Weighted cluster bounds for the infinite-U Hubbard model on the Shastry–Sutherland lattice at n = 3/8

Spin-½ electrons move on an infinite two-dimensional lattice with sites A, B, C and D in each cell, and the operators c are projected so that no site is doubly occupied. Each cell's bonds, with the far end's cell offset in brackets, are of two types:
  α (sides): A–B, A–C, B–D, C–D, B–A(1,0), D–C(1,0), C–A(0,1), D–B(0,1), with t = −1
  β (dimers): A–D, B–C(1,−1), with t = −1.4
Each site has five bonds.

  H = −Σ_bonds t T_ij,

with T_ij = Σ_σ (c†_iσ c_jσ + h.c.) and n_i = n_i↑ + n_i↓. There are n = 3/8 electrons per site, or 3/2 per cell, and e is the ground-state energy per site. How well do clusters of 2 to 10 sites bound e from below?

Bounds are rounded outwards (lower ones down, upper ones up), and a tiny safety margin can shift even round values. Unless stated otherwise, gaps and percentages come from the printed numbers.

Single bonds. Sharing each site's terms equally among its bonds writes H − μ Σ n_i, with μ = −5, as a sum of two-site operators h.
  α, 8 per cell: h = T_12 + (n_1 + n_2). With N = 0 to 2 electrons the lowest levels are 0, 0 and 2.
  β, 2 per cell: h = 1.4 T_12 + (n_1 + n_2). The levels are 0, −0.4 and 2.
A cell has ⟨Σ n_i⟩ = 1.5, so e ≥ [8 × (0) + 2 × (−0.4) − 5 × 1.5]/4 = −2.0750.

Upper bounds come from trial states. Uncorrelated sites, filled at random, have energy 0. A Fermi sea with one fixed spin direction on each site (a net spin of 0.19 per site) gives e ≤ −0.8651. Separate strips holding 13/15 of the bonds, in matrix-product states of bond dimension 50, give e ≤ −0.8026. A gap is the distance from a lower bound to −0.8651, relative to the energy 0.8651 gained over the uncorrelated sites.

Anderson's clusters. Averaging a ground state over the lattice's symmetries keeps its energy and gives equivalent terms equal means. All sites are equivalent. So if a cluster operator h has the same total coefficient, for each type of term, as one cell of H − μ Σ n_i, then 4e − 1.5μ = ⟨h⟩, which is at least the lowest level λ of h over all sectors of particle number and Sᶻ. Each bound has its own best μ, and a cluster's means refer to a mixture of the lowest states of h with the right density. The table gives the lower bound on e when each total is shared equally, and when the shares are optimized. Sites are named by position, so B10 is site B of cell (1,0).
row | sites | shape | bonds | largest sector | equal weights | optimized | gap | seconds
(a) | A00 B00 D00 | triangle | 2α 1β | 6 | −1.1944 | −1.0608 | 23% | <0.1
(b) | A00 B00 C00 D00 | two triangles | 4α 1β | 12 | −1.0595 | −1.0411 | 20% | <0.1
(c) | A00 B00 D00 B01 C10 | two triangles | 4α 2β | 30 | −1.1892 | −1.0605 | 23% | <0.1
(d) | A00 B00 C00 D00 B01 | two triangles, one dangling site | 5α 1β | 30 | −1.2918 | −1.0411 | 20% | <0.1
(e) | A00 B00 C00 D00 B01 C10 | three triangles | 6α 2β | 90 | −1.1280 | −1.0195 | 18% | <0.1
(f) | A01 B01 D01 B02 C10 A11 C11 | three triangles, 4-ring | 7α 3β | 210 | −1.1542 | −1.0530 | 22% | 0.2
(g) | B01 C10 A11 B11 C11 D11 B12 | three triangles, one dangling site | 7α 2β | 210 | −1.2338 | −1.0195 | 18% | 0.2
(h) | A01 B01 D01 B02 C10 A11 C11 D11 | four triangles, 4-ring | 8α 4β | 560 | −1.1214 | −1.0530 | 22% | 0.2
(i) | B01 C10 A11 B11 C11 D11 B12 C21 | four triangles | 8α 3β | 560 | −1.1296 | −1.0179 | 18% | 0.2
(j) | A01 B01 C01 D01 B02 C10 A11 C11 D11 | five triangles, 4-ring | 10α 4β | 1680 | −1.0809 | −0.9929 | 15% | 2
(k) | A00 B00 C00 D00 A01 B01 D01 C10 A11 | five triangles, 4-ring | 11α 3β | 1680 | −1.0845 | −0.9725 | 12% | 2
(l) | A01 B01 C01 D01 B02 C10 A11 B11 C11 D11 | six triangles, 4-ring | 12α 4β | 4200 | −1.0655 | −0.9772 | 13% | 5
With equal weights (c), (d), (e), (f), (g), (h), (i), (j), (k) and (l) each lose to some smaller cluster. Optimized, (b) with 4 sites beats every equal-weight row. At equal size, optimized (g) beats (f) and (i) beats (h) despite having fewer bonds.

Number the sites as listed, from 1. Row (a) has bonds α 12 23, β 13. Its optimized weights, at μ = −2.83, round to
  h = 8(T_12 + T_23)/2 + 2.8 T_13 + 5.6(n_1 + n_3)/2 + 5.72 n_2.
With 0, 1, 2, … electrons the lowest levels are about 0.000, 0.000, 0.003, 11.32. The proved minimum gives e ≥ [−0.0001 − 2.83 × 1.5]/4 ≥ −1.0613. A separate certificate, not shown, has less rounded coefficients, and its own minimum over all particle numbers gives −1.0608.

Row (b) has bonds α 12 13 24 34, β 14. Its optimized weights, at μ = −1.89, round to
  h = 8(T_12 + T_13 + T_24 + T_34)/4 + 2.8 T_14 + 5.6(n_1 + n_4)/2 + 1.96(n_2 + n_3)/2.
The levels are about 0.00, −1.329, −1.329, −0.35, 7.56. The proved minimum gives e ≥ [−1.3292 − 1.89 × 1.5]/4 ≥ −1.0411.

Row (e) has bonds α 12 13 24 34 45 46, β 14 56. Its optimized weights, at μ = −2.05, round to
  h = 2.19(T_12 + T_13)/2 + 2.86(T_24 + T_34)/2 + 2.95(T_45 + T_46)/2 + 1.69 T_14 + 1.11 T_56 + 1.77 n_1 + 0.97(n_2 + n_3)/2 + 3.23 n_4 + 2.23(n_5 + n_6)/2.
The levels are about 0.00, −1.006, −1.005, −1.000, −0.52, 1.95, 8.20. The proved minimum gives e ≥ [−1.0056 − 2.05 × 1.5]/4 ≥ −1.0202. A separate certificate with less rounded coefficients gives −1.0195.

Row (k) has bonds α 12 13 24 34 35 46 48 56 67 69 89, β 14 57 68. In its certificate, at μ = −1.81, h is the sum over rows of the coefficient times the average of the operators.
operators | equal share | mean at equal shares (uncertified) | optimized coefficient, rounded
T_ij on α bonds, total 8:
  T_12 | 1/11 | −0.30 | 0.33
  T_13 | 1/11 | −0.40 | 0.36
  T_24 | 1/11 | −0.25 | 0.69
  T_34 | 1/11 | −0.27 | 0.74
  T_35 | 1/11 | −0.59 | 0.13
  T_46 | 1/11 | −0.35 | 1.58
  T_48 | 1/11 | −0.57 | 1.4
  T_56 | 1/11 | −0.29 | 0.27
  T_67 | 1/11 | −0.50 | 0.24
  T_69 | 1/11 | −0.24 | 1.17
  T_89 | 1/11 | −0.22 | 1.09
T_ij on β bonds, total 2.8:
  T_14 | 1/3 | −0.42 | 0.83
  T_57 | 1/3 | −0.49 | 0.16
  T_68 | 1/3 | −0.63 | 1.81
n_i, total 7.24:
  n_1 | 1/9 | 0.41 | 0.48
  n_2 | 1/9 | 0.18 | 0.23
  n_3 | 1/9 | 0.32 | 0.27
  n_4 | 1/9 | 0.49 | 1.62
  n_5 | 1/9 | 0.41 | 0.18
  n_6 | 1/9 | 0.59 | 2.01
  n_7 | 1/9 | 0.36 | 0.14
  n_8 | 1/9 | 0.50 | 1.75
  n_9 | 1/9 | 0.11 | 0.56
The levels are about 0.00, −0.95, −1.154, −1.174, −1.175, −1.00, −0.69, −0.20, 1.74, 7.24. The proved minimum gives e ≥ [−1.1754 − 1.81 × 1.5]/4 = −0.9726. A separate certificate with less rounded coefficients gives −0.9725. Equal weights let ⟨n_6⟩ exceed ⟨n_9⟩ by 0.48, and the optimum brings both to about 0.38.

Reweighting (k) gains 0.1120, or 51% of its gap at equal weights. By the unrounded bounds of separate runs, reweighting only n_i gives 59% of that gain and only T_ij gives 51%.

The gap 0.1074 of (k) splits among the terms of H by the difference of their uncertified means:
term | coefficient per site | mean in the bound | in the best trial state | part of the gap
T_ij on α bonds | 2 | −0.3881 | −0.3109 | 0.154
T_ij on β bonds | 0.7 | −0.2805 | −0.3478 | −0.047

Result: −0.9725 ≤ e ≤ −0.8651, a gap of 12%. The lower bound comes from the separate certificate for row (k).